A Delsarte–Yudin test of the axes through a cyclic code of length 12 and dimension 4 over GF(5) as a ground state of 1/(r² + 1)² on ℝP⁴⁷

N = 625 undirected axes in ℝ⁴⁸ act as classical particles. Two at an angle θ have the distance r = sin θ. The energy E sums 1/(r² + 1)² over all 195000 pairs, and E₀ is its minimum. The candidate is the axes through the sequences of length 12 over GF(5) that obey the linear recurrence with characteristic polynomial z⁴ + z³ + 2z² + z + 1, with each symbol replaced by a vertex of a regular simplex in ℝ⁴ centred at 0 and the whole vector normalized.

Bounds are rounded outwards (lower ones down, upper ones up). Unlike other decimals, differences from a bound (also as percentages) use its printed value.

Words that differ in w places have the inner product 1 − (5/48)w. The code is linear, and listing it gives each word's partners as 8 at w = 6, 156 at w = 8, 96 at w = 9, 240 at w = 10, 48 at w = 11, 76 at w = 12. For axes these inner products are squared.

With t = cos²θ, a pair has f(t) = 1/(2 − t)². The zonal polynomials of ℝP⁴⁷ are P₁ = (48t − 1)/47, P₂ = (2600t² − 300t + 3)/2303, P₃ = (52416t³ − 14040t² + 780t − 5)/39151, … Decimals are calculated from unrounded values, and then rounded.
t | partners n | f | P₁ | P₂ | P₃
1/576 | 240 | 0.2504346 | −11/564 | 0.0010799 | −9.4196×10⁻⁵
1/256 | 96 | 65536/261121 | −13/752 | 0.00081103 | −5.5279×10⁻⁵
49/2304 | 48 | 0.2554029 | 1/2256 | −0.00095711 | 0.00014667
1/36 | 156 | 1296/5041 | 1/141 | −11/7614 | 23/129438
1/16 | 76 | 256/961 | 2/47 | −179/73696 | 109/2505664
9/64 | 8 | 4096/14161 | 23/188 | 6261/1179136 | −0.00069461
So E/N = ½ Σ n f = 79.56177. The candidate's structure factors S_k = 1 + Σ n P_k are S₁ = 0, S₂ = 89375/96768, S₃ = 1.0046, so it's a 1-design. Any configuration's S_k are sums of squares, and for h = Σ c_k P_k,
2E/N = 625c₀ − h(1) + Σ n (f − h) + Σ_(k≥1) c_k S_k.
A bound needs h ≤ f and c₁, c₂, … ≥ 0.

With S₁ = 0 the 624 partners have the mean t = 577/29952, so Jensen's inequality suggests a tangent nearby. At t = 1/50, f = 2500/9801 and f′ = 250000/970299, so the tangent is h = 0.2552907 + 0.2522848 P₁. The slack f − h = (2500/970299)(t − 1/50)²(299 − 100t)/(2 − t)² is nonnegative on [0, 1). Hence E₀/N ≥ (625c₀ − h(1))/2 ≈ (625 × 0.2552907 − 492500/970299)/2, and
79.5245 ≤ E₀/N ≤ 79.5618.

These bounds differ by 0.0373, which is 26% of the 0.141 saved over random positions. Of the slack, 20.7% comes from t = 1/576, 6.5% from t = 1/256, under 0.1% from t = 49/2304, 2.5% from t = 1/36, 37.1% from t = 1/16 and 33.2% from t = 9/64.